A one-dimensional cluster ABCD with contact forces

The real line holds one particle A of mass 2, one particle B of mass 1, one particle C of mass 2 and one particle D of mass 1. H = Σpᵢ²/2mᵢ + Σgᵢⱼδ(xᵢ − xⱼ) over six pairs (ħ = 1), where g(AB) = −2, g(AC) = −1, g(AD) = −1, g(BC) = −2, g(BD) = 1 and g(CD) = −4. Is ABCD stable, and where is the bottom E of its spectrum?

Decimal bounds, including those on the margin of stability, are rounded outwards (lower ones down, upper ones up). Percentages come from the printed bounds.

A pair of reduced mass μ has the cusp exp(−κ|x|), with κ = −μg: κ(AB) = 2 × 2/3 = 4/3, κ(AC) = 1 × 1 = 1, κ(AD) = 1 × 2/3 = 2/3, κ(BC) = 2 × 2/3 = 4/3, κ(BD) = −1 × 1/2 = −1/2 and κ(CD) = 4 × 2/3 = 8/3. So AB is bound at −½ × 4/3 × 2 = −4/3, AC is bound at −½ × 1 × 1 = −1/2, AD is bound at −½ × 2/3 × 1 = −1/3, BC is bound at −½ × 4/3 × 2 = −4/3 and CD is bound at −½ × 8/3 × 4 = −16/3.

Hall–Post: the internal kinetic energy is the sum of the pairs' relative ones with weights (mᵢ + mⱼ)/6, and each weight divides that pair's energy. Dropping the BD repulsion leaves E ≥ −(4/3)/(1/2) − (1/2)/(2/3) − (1/3)/(1/2) − (4/3)/(1/2) − (16/3)/(1/2) = −209/12 ≥ −17.4167.

Barta: E is at least the least Hψ/ψ of any positive ψ. The product ψ of the six cusps cancels every δ, and decays in each gap at the rate a = Σκ of the pairs spanning it. With vᵢ = −∂ᵢ ln ψ/mᵢ, the twelve orderings up to reflection have
ordering | a | v | Hψ/ψ = −Σ½mv² | probability, rounded to sum to 1
ABCD | 3, 5/2, 17/6 | −3/2, 1/2, −1/6, 17/6 | −77/12 | 0.1348
ABDC | 3, 5/2, 5 | −3/2, 1/2, −5/2, 5/2 | −47/4 | 0.0764
ACBD | 3, 6, 17/6 | −3/2, −3/2, 19/6, 17/6 | −487/36 | 0.0562
ACDB | 3, 6, 13/6 | −3/2, −3/2, 23/6, 13/6 | −511/36 | 0.0735
ADBC | 3, 9/2, 5 | −3/2, −3/2, −1/2, 5/2 | −39/4 | 0.0424
ADCB | 3, 9/2, 13/6 | −3/2, −3/2, 7/6, 13/6 | −85/12 | 0.0979
BACD | 13/6, 5/2, 17/6 | −13/6, −1/6, −1/6, 17/6 | −77/12 | 0.1866
BADC | 13/6, 5/2, 5 | −13/6, −1/6, −5/2, 5/2 | −47/4 | 0.1058
BCAD | 13/6, 9/2, 17/6 | −13/6, −7/6, 5/6, 17/6 | −101/12 | 0.1037
BDAC | 13/6, 6, 5 | −13/6, −23/6, 1/2, 5/2 | −583/36 | 0.0441
CABD | 5, 6, 17/6 | −5/2, −1/2, 19/6, 17/6 | −559/36 | 0.0337
CBAD | 5, 9/2, 17/6 | −5/2, 1/2, 5/6, 17/6 | −133/12 | 0.0449
The least value, in BDAC, proves E ≥ −583/36 ≥ −16.1945. The probabilities go as 1/Πa, and averaging with their unrounded values gives E ≤ −9.7206.

The v need not be a gradient. Squaring ∂ᵢ + mᵢvᵢ proves E ≥ −max Σ½mv² whenever the separation speeds of two neighbours, before and after their exchange, add up to at least −2g: 4 for AB, 2 for AC, 2 for AD, 4 for BC, −2 for BD and 8 for CD. The optimum rounds to this, with v reversed and negated in mirror images.
ordering | v | Σ½mv²
ABCD | −1.85, −0.07, 0.05, 3.65 | 10.0887
ABDC | −1.55, 0.58, −2.09, 2.31 | 10.09085
ACBD | −1.48, −1.11, 2.77, 2.38 | 10.09115
ACDB | −1.4, −1.1, 3.31, 1.7 | 10.09305
ADBC | −1.63, −1.25, −0.58, 2.55 | 10.10885
ADCB | −1.68, −2.07, 1.52, 2.39 | 10.1313
BACD | −2.58, −0.36, −0.18, 3.64 | 10.115
BADC | −2.27, −0.4, −1.77, 2.41 | 10.111
BCAD | −2.6, −1.05, 0.77, 3.16 | 10.0682
BDAC | −1.6, −3.06, 0.31, 2.01 | 10.098
CABD | −2.02, −0.39, 2.68, 2.14 | 10.1135
CBAD | −2.37, 0.08, 1.01, 2.63 | 10.09865
In BACD, for instance, BA has 2.22 + 1.78 = 4 with ABCD, AC has 0.18 + 1.82 = 2 with BCAD and CD has 3.82 + 4.18 = 8 with BADC. Hence E ≥ −10.1313.

For an upper bound, let the rate in a gap depend freely on the two groups that it separates: a = 3.2 for A–BCD, 2.3 for B–ACD, 4.8 for C–ABD, 3.1 for D–ABC, 3 for AB–CD, 5.6 for AC–BD and 4.8 for AD–BC.
ordering | probability, rounded to sum to 1 | v | Σ½mv² | contacts Σga
ABCD | 0.1168 | −1.6, 0.2, −0.05, 3.1 | 7.388 | −6.4 − 6 − 12.4 = −24.8
ABDC | 0.0754 | −1.6, 0.2, −1.8, 2.4 | 9.960 | −6.4 + 3 − 19.2 = −22.6
ACBD | 0.0626 | −1.6, −1.2, 2.5, 3.1 | 11.93 | −3.2 − 11.2 + 3.1 = −11.3
ACDB | 0.0843 | −1.6, −1.2, 3.3, 2.3 | 12.09 | −3.2 − 22.4 + 2.3 = −23.3
ADBC | 0.0471 | −1.6, −1.6, 0, 2.4 | 9.600 | −3.2 + 4.8 − 9.6 = −8
ADCB | 0.0984 | −1.6, −1.6, 1.25, 2.3 | 8.048 | −3.2 − 19.2 − 4.6 = −27
BACD | 0.1625 | −2.3, −0.35, −0.05, 3.1 | 7.575 | −4.6 − 3 − 12.4 = −20
BADC | 0.1049 | −2.3, −0.35, −1.8, 2.4 | 10.15 | −4.6 − 3 − 19.2 = −26.8
BCAD | 0.1015 | −2.3, −1.25, 0.85, 3.1 | 9.735 | −4.6 − 4.8 − 3.1 = −12.5
BDAC | 0.0562 | −2.3, −3.3, 0.4, 2.4 | 14.01 | 2.3 − 5.6 − 4.8 = −8.1
CABD | 0.0417 | −2.4, −0.4, 2.5, 3.1 | 13.85 | −4.8 − 11.2 + 3.1 = −12.9
CBAD | 0.0486 | −2.4, 0, 0.85, 3.1 | 11.29 | −9.6 − 9.6 − 3.1 = −22.3
The unrounded entries give E ≤ −9.8912, and sums of 3, 8 and 24 such functions give −9.9042, −9.9580 and −9.9742 (1.2 s).

Against E ≤ −9.9742, relative gaps are 75% for Hall–Post, 62% for Barta and 1.3% for the unrounded v, whose bound is −10.1008 (20 ms). Dropping the BD repulsion lowers that to −11.223. Uncertified, the optimum's multipliers (and the trial state) give probability 0.140 (0.151) to BACD, 0.097 (0.111) to ABCD and 0.106 (0.108) to BADC, the trial state's three likeliest orderings, while ⟨δ⟩ is 1.70 (1.69) for AB, 1.90 (1.89) for AC, 1.55 (1.55) for AD, 1.68 (1.63) for BC, 0.95 (1.05) for BD and 2.73 (2.73) for CD.

The same bound on the fragments gives thresholds of at least −7.0587 for B + ACD, −20/3 for AB + CD, at least −6.0589 for A + BCD, at least −4.2163 for D + ABC, −5/3 for AD + BC, at least −1.4215 for C + ABD and −1/2 for AC + BD. So ABCD is stable, by at least 2.9155, or about 29% of |E|.